Critical couplings of the well 1/(1 + r)¹⁰, from Birman–Schwinger traces

In the continuum in three dimensions, H = −∇² − g v(r) (ħ = 1, mass ½), with v(r) = 1/(1 + r)¹⁰. Bound states with ℓ = 0 appear at couplings g₁ < g₂ < …. Bound the first two from the sums Tₙ = Σⱼ gⱼ⁻ⁿ, then repeat for v multiplied by 1/(1 + r)² and for v multiplied by r/(1 + r).

Bounds are rounded outwards (lower ones down, upper ones up). Percentages come from the printed numbers.

At zero energy the reduced radial function obeys f″ = −g v f. Starting from f(∞) = 1, it is regular when the Jost function D(g), its value at r = 0, vanishes. With y = 1 + r and f = Σ(−g)ⁿfₙ, f₀ = 1, the step from v fₙ to fₙ₊₁ turns y^(−p) into y^(2−p)/((p − 1)(p − 2)). With D = Σ(−g)ⁿdₙ:

v f₀ = 1/y¹⁰
f₁ = 1/(72y⁸)
d₁ = 1/72 ≈ 0.01388889
v f₁ = 1/(72y¹⁸)
f₂ = 1/(19584y¹⁶)
d₂ = 1/19584 ≈ 0.00005106209
v f₂ = 1/(19584y²⁶)
f₃ = 1/(11750400y²⁴)
d₃ = 1/11750400 ≈ 8.510349×10⁻⁸
d₄ = 1/12408422400, d₅ = 1/20349812736000, d₆ ≈ 2.089307×10⁻¹⁷

Decimals are shown rounded, and later steps use unrounded values. D is the determinant Π(1 − g/gⱼ) of a positive kernel, so T₁ = d₁, T₂ = d₁T₁ − 2d₂, and so on by Newton's identities:

T₂ = 1/5184 − 1/9792 = 1/11016 ≈ 0.00009077705
T₃ = 1/793152 − 1/1410048 + 1/3916800 = 1/1239300 ≈ 8.069071×10⁻⁷
T₄ = 1/89229600 − 1/215737344 + 1/846028800 − 1/3102105600 = 31/4171483800 ≈ 7.431408×10⁻⁹
T₅ ≈ 6.886348×10⁻¹¹, T₆ ≈ 6.388859×10⁻¹³

Positivity means Tₙ^(−1/n) < g₁ < Tₙ₋₁/Tₙ. By Bonferroni's inequalities, the first zero of D cut off at order n is a lower bound for odd n and an upper one for even n. A validated node count gives 107.754409 < g₁ < 107.754410, and brackets give each printed bound's relative error, from the middle of that interval.

n | Tₙ^(−1/n) | Tₙ₋₁/Tₙ | zero at order n
1 | 72 (33%) | none | 72 (33%)
2 | 104.9 (2.6%) | 153 (42%) | none
3 | 107.41 (0.32%) | 112.5 (4.4%) | 106.0 (1.6%)
4 | 107.704 (0.047%) | 108.59 (0.78%) | 107.88 (0.12%)
5 | 107.7462 (0.0076%) | 107.92 (0.15%) | 107.7486 (0.0054%)
6 | 107.7530 (0.0013%) | 107.787 (0.030%) | 107.75461 (0.00019%)

Four traces also define a 2×2 Ritz problem, (T₁ − gT₂)(T₃ − gT₄) = (T₂ − gT₃)², or g² − 1275g + 126225 = 0. Its roots G₁ ≈ 108.1785 and G₂ ≈ 1166.82 give g₁ ≤ 108.18, 2.0 times closer than T₃/T₄, and g₂ ≤ 1167. Taking G₂⁻⁴ ≈ 5.39×10⁻¹³ out of T₄ raises that trace's bound from 107.7040 to g₁ ≥ 107.7060, which removes 4.0% of its error. Taking G₁⁻² ≈ 0.000085451 out of T₂ gives g₂ ≥ 433, which is 17% below the node count's g₂ ≈ 522.46.

For v multiplied by 1/(1 + r)²:
v f₀ = 1/y¹²
f₁ = 1/(110y¹⁰)
d₁ = 1/110 ≈ 0.009090909
v f₁ = 1/(110y²²)
f₂ = 1/(46200y²⁰)
d₂ = 1/46200 ≈ 0.00002164502
v f₂ = 1/(46200y³²)
f₃ = 1/(42966000y³⁰)
d₃ = 1/42966000 ≈ 2.327422×10⁻⁸
d₄ = 1/70464240000
T₂ = 1/12100 − 1/23100 = 1/25410 ≈ 0.00003935458
T₃ = 1/2795100 − 1/5082000 + 1/14322000 = 1/4332405 ≈ 2.308187×10⁻⁷
T₄ = 1/476564550 − 1/1173942000 + 1/4726260000 − 1/17616060000 = 23/16412883102 ≈ 1.401338×10⁻⁹
Then g² − 1953g + 293601 = 0, so 163.445 ≤ g₁ ≤ 164.13 and, from T₂, 669 ≤ g₂ ≤ 1789.

For v multiplied by r/(1 + r):
v f₀ = 1/y¹⁰ − 1/y¹¹
f₁ = 1/(72y⁸) − 1/(90y⁹)
d₁ = 1/72 − 1/90 = 1/360 ≈ 0.002777778
v f₁ = 1/(72y¹⁸) − 1/(40y¹⁹) + 1/(90y²⁰)
f₂ = 1/(19584y¹⁶) − 1/(12240y¹⁷) + 1/(30780y¹⁸)
d₂ = 1/19584 − 1/12240 + 1/30780 = 31/16744320 ≈ 1.851374×10⁻⁶
d₃ ≈ 5.416765×10⁻¹⁰, d₄ ≈ 8.863204×10⁻¹⁴
T₂ = 1/129600 − 31/8372160 = 7/1744200 ≈ 4.013301×10⁻⁶
T₃ = 7/627912000 − 31/6027955200 + 4457/2742719616000 = 109/14284998000 ≈ 7.630383×10⁻⁹
T₄ ≈ 2.1195507×10⁻¹¹ − 7.430122×10⁻¹² + 1.504657×10⁻¹² − 3.54528×10⁻¹³ ≈ 1.491551×10⁻¹¹
Then g² − 6600.036g + 3107335 = 0, so 508.85 ≤ g₁ ≤ 510.3 and, from T₂, 2408 ≤ g₂ ≤ 6090.

In these two cases node counts give g₁ ≈ 163.514 and 508.98, and g₂ ≈ 805.34 and 2850.2, so g₂/g₁ goes from 4.85 to 4.93 and 5.60. Bargmann's 1/T₁ now falls short of g₁ by 33% and 29%, and T₂^(−1/2) by 2.5% and 1.9%.